A particle in a dodecomino

A B · ·
C D E ·
F G H ·
I J K L

A to L are unit squares. Bound the lowest eigenvalue λ of the continuum −∇² in the lettered region, with ψ = 0 on its walls. How much does λ rise when one square is removed?

Bounds, including those on each rise, are rounded outwards (lower ones down, upper ones up). Gaps and rises come from the printed bounds.

Enlarging the region lowers λ, so the enclosing 4×4 box gives λ ≥ π²(1/16 + 1/16) ≥ 1.233. Rounding it into a disc of the same area 12 also lowers it (Faber–Krahn), so λ ≥ 2.4048²π/12 ≥ 1.514. Along a wall-to-wall chord of length ℓ, the kinetic energy is at least π²/ℓ² per unit probability. Summed over the axis-parallel chords through a point, 1/ℓ² is 1/16 + 1/16 = 1/8 in I and J; 1/16 + 1/9 = 25/144 in C, D, F, G and K; 1/9 + 1/9 = 2/9 in E and H; 1/16 + 1/4 = 5/16 in A and B; 1/16 + 1 = 17/16 in L. So λ ≥ π²/8 ≥ 1.233.

The inscribed 3×3 rectangle CDEFGHIJK gives λ ≤ 2π²/9 ≤ 2.194. A better trial state mixes the normalized ground states of two rectangles, each extended by zero: u₁ on CDEFGHIJK (3×3, level 2.194) and u₂ on ABCDFGIJ (2×4, level 3.085). Where they overlap, (∫uᵢuⱼ, ∫∇uᵢ·∇uⱼ) is (0.722, 1.24) for u₁u₂. These are rounded to the safe side, and ψ = 10u₁ + 3u₂ has ∫ψ² ≥ 152.32 and ∫|∇ψ|² ≤ 321.565, so λ ≤ 2.112.

Hersch's method gives each shared edge its own number p, and adds p∫ψ² over that edge to the energy on one side and −p∫ψ² on the other, which changes nothing in total. Each square then separates into intervals with these Robin coefficients at their ends (∞ at walls), and λ is at least the lowest square's level. The table gives each interval's two coefficients and its ground state, with rounded constants and coordinates measured within the square, and adds up the exact levels, each rounded down.

square | x ends: ground state | y ends: ground state | level ≥
A | (∞, −0.44): sin(1.23x) | (−0.87, ∞): sin(0.616(1−y)) | 1.503 + 0.380 = 1.883
B | (0.44, ∞): sin(1.81(1−x)) | (−1.42, ∞): sinh(1.17(1−y)) | 3.273 − 1.371 = 1.902
C | (∞, −0.48): sin(1.19x) | (−0.15, 0.87): cos(0.687y + 0.21) | 1.407 + 0.472 = 1.879
D | (0.48, 1): cos(1.13x − 0.40) | (−0.23, 1.42): sin(0.781(1−y) + 0.50) | 1.271 + 0.610 = 1.881
E | (−1, ∞): (1−x) | (−0.27, ∞): sin(1.38(1−y)) | 1.896
F | (∞, −0.59): sin(1.06x) | (0.71, 0.15): cos(0.862y − 0.69) | 1.133 + 0.742 = 1.875
G | (0.59, 0.56): cos(1.02x − 0.52) | (0.71, 0.23): cos(0.910y − 0.66) | 1.047 + 0.828 = 1.875
H | (−0.56, ∞): sin(1.10(1−x)) | (0.46, 0.27): cos(0.825y − 0.51) | 1.209 + 0.680 = 1.889
I | (∞, −0.62): sin(1.03x) | (∞, −0.71): sin(0.906y) | 1.057 + 0.821 = 1.878
J | (0.62, 0.54): cos(1.03x − 0.54) | (∞, −0.71): sin(0.906y) | 1.054 + 0.821 = 1.875
K | (−0.54, 2.84): sin(0.654(1−x) + 0.23) | (∞, −0.46): sin(1.21y) | 0.428 + 1.455 = 1.883
L | (−2.84, ∞): sinh(2.82(1−x)) | (∞, ∞): sin(πy) | −7.952 + 9.869 = 1.917

Hence λ ≥ 1.875, set by F, G and J. Subdividing tightens this. Each row below uses the optimal p on its grid for the lower bound, and Rayleigh–Ritz with piecewise biquadratic functions for the upper one. Graded parts grow as 1:3:5:… from both ends.

parts per side | numbers p | functions | lower | upper | gap/upper | time
1 | 16 | 33 | 1.881 | 1.948 | 3.4% | 8 ms
2 equal | 80 | 161 | 1.905 | 1.939 | 1.8% | 20 ms
4 equal | 352 | 705 | 1.920 | 1.936 | 0.83% | 40 ms
8 equal | 1472 | 2945 | 1.9278 | 1.9346 | 0.35% | 0.1 s
8 graded | 1472 | 2945 | 1.9304 | 1.9341 | 0.19% | 0.2 s
16 graded | 6016 | 12033 | 1.9329 | 1.9340 | 0.057% | 0.9 s

The certificate's 1.875 closes 86% of the gap between Faber–Krahn's 1.514 and the upper bound 1.9340.

Removing a square can only raise λ. The same method encloses the new level, here for seven of the squares, favouring the well-occupied ones, beside the (uncertified) probability that each held before. Rises are measured from [1.9329, 1.9340].

removed | probability | lower | upper | rise
B | 1.8% | 2.149 | 2.151 | 11% to 12%
C | 7.9% | 2.650 | 2.656 | 37% to 38%
D | 19% | 3.341 | 3.347 | 72% to 74%
F | 11% | 3.087 | 3.097 | 59% to 61%
G | 31% | 4.462 | 4.471 | 130% to 132%
H | 9.7% | 2.859 | 2.865 | 47% to 49%
K, which cuts off L | 3.1% | 2.290 | 2.295 | 18% to 19%